²⁵O in the d5/2–s1/2–d3/2 shell model with a surface delta force, spin 1/2

²⁵O is modelled as nine neutrons outside an inert ¹⁶O core, in the finite basis of the orbits 0d5/2, 1s1/2 and 0d3/2 at ε = 0, 0.9 and 5.1 MeV. They interact only through the surface delta force −4πA δ(Ω₁₂), with all radial integrals set to 1 and A = 1 MeV. Bound E, the lowest of the 5 levels with spin I = 1/2.

Bounds are rounded outwards (lower ones down, upper ones up). Gaps come from the printed numbers.

Diagonal elements of the interaction V, in MeV:
d5/2–d5/2, J = 0, 2, 4: −3.00, −0.69, −0.29
d5/2–s1/2, J = 2, 3: −1.20, 0
d5/2–d3/2, J = 1…4: 0, −0.34, 0, −1.14
s1/2–s1/2, J = 0: −1.00
s1/2–d3/2, J = 1, 2: 0, −0.80
d3/2–d3/2, J = 0, 2: −2.00, −0.40
Between J = 0 pairs in d5/2, s1/2, d3/2, V ≈ [−3.00, −1.73, −2.45; −1.73, −1.00, −1.41; −2.45, −1.41, −2.00].

Average over all determinants of (d5/2)⁶ (s1/2)² (d3/2)¹. Pair counts times means of the unrounded V are 15·(−0.600) for d5/2–d5/2, 12·(−0.500) for d5/2–s1/2, 6·(−0.500) for d5/2–d3/2, 1·(−1.000) for s1/2–s1/2 and 2·(−0.500) for s1/2–d3/2. With Σε = 6.9, this centroid, taken without regard to spin, is −13.10.

H is the sum over 36 pairs of V + (ε₁ + ε₂)/8, whose lowest eigenvalues are at least −5.590 (J = 0), −3.051 (J = 2), −0.978 (J = 4) and 0.039 (J = 2). So E ≥ 36·(−5.590) ≥ −201.24. By Sasaki's bound one pair state holds at most (9 − 1)/2 = 4 pairs, so filling the multiplets gives E ≥ 4·(−5.590) + 20·(−3.051) + 12·(−0.978) ≥ −95.12.

Minimizing ⟨H⟩ over two-body density matrices that obey necessary conditions gives a lower bound. Coupled to good angular momentum, the matrix has 30 entries, with ⟨I²⟩ = 3/4. D, Q and G require ⟨O†O⟩ ≥ 0 for O = aa, a†a† and a†a, and T1 and T2 require ⟨O†O + OO†⟩ ≥ 0 for a†a†a† and a†a†a, in blocks labelled by the rank of O. Where a row's optimum clearly violates a block not yet imposed, one is named.
conditions | blocks, largest size | E ≥ | gap | violated eigenvalue | time
D | 5, 5 | −113.59 | 1711% | G(1): −6.8 | 20 ms
DQ | 10, 5 | −18.46 | 125% | G(1): −0.34 | 30 ms
DG | 11, 8 | −16.10 | 86% | Q(0): −0.31 | 60 ms
DQG | 16, 8 | −15.20 | 71% | T1(3/2): −0.052 | 60 ms
+T1 | 22, 10 | −15.02 | 68% | T2(5/2): −0.011 | 70 ms
+T2 | 29, 32 | −14.93 | 66% | – | 0.2 s
From above, diagonalization (37 states, 30 ms) gives −10.95. So −14.93 ≤ E ≤ −10.95 MeV, with the lower bound from the +T2 row, whose own certificate isn't printed. Gaps to that upper bound are shares of 6.00 MeV, the depth of V's lowest eigenvalue.

In the trial state, the DQG certificate's squares make up its gap of 4.25 MeV (G 76%, Q 20%, D 4%). Of its 6 G blocks, these matter most. Listed, from unrounded values, are the lowest eigenvalue at the DQ optimum, the MeV lost if the block is dropped, its squares' value in the trial state, and the main transitions in its leading square.
block | eigenvalue | loss | value | transitions
(1) | −0.34 | 0.94 | 1.07 | 60% d3/2→d5/2, 16% d5/2→d5/2, 9% s1/2→s1/2
(2) | −0.18 | 0.18 | 1.50 | 40% d3/2→d5/2, 22% d3/2→s1/2, 18% s1/2→d5/2
(3) | −0.32 | 0.062 | 0.67 | 70% d5/2→d5/2, 16% s1/2→d5/2, 12% d5/2→s1/2

The orbits' occupations (uncertified), and the number of pairs in the fullest J = 0 state:
optimum | d5/2 | s1/2 | d3/2 | pairs
DQ | 5.26 | 1.74 | 2.00 | 2.52
DQG | 5.73 | 1.88 | 1.40 | 1.33
+T1 | 5.66 | 1.88 | 1.46 | 1.33
+T2 | 5.61 | 1.86 | 1.53 | 1.39
diagonalization | 5.79 | 1.09 | 2.12 | 1.10

The lowest level of each of these spins, with the same H, has these two lower bounds and upper bound:
I | DQG | +T2 | E ≤
1/2 | −15.20 | −14.93 | −10.95
3/2 | −14.50 | −14.26 | −13.89
5/2 | −13.14 | −12.91 | −9.96
7/2 | −11.20 | −10.92 | −8.00
9/2 | −8.56 | −8.22 | −8.09
11/2 | −4.66 | −3.05 | −3.04
These figures can't order I = 1/2 against I = 3/2. Above the I = 3/2 level, I = 5/2 lies at 0.98 to 4.30, I = 9/2 lies at 5.67 to 6.17 and I = 7/2 lies at 2.97 to 6.26 MeV, and I = 11/2 lies above it too.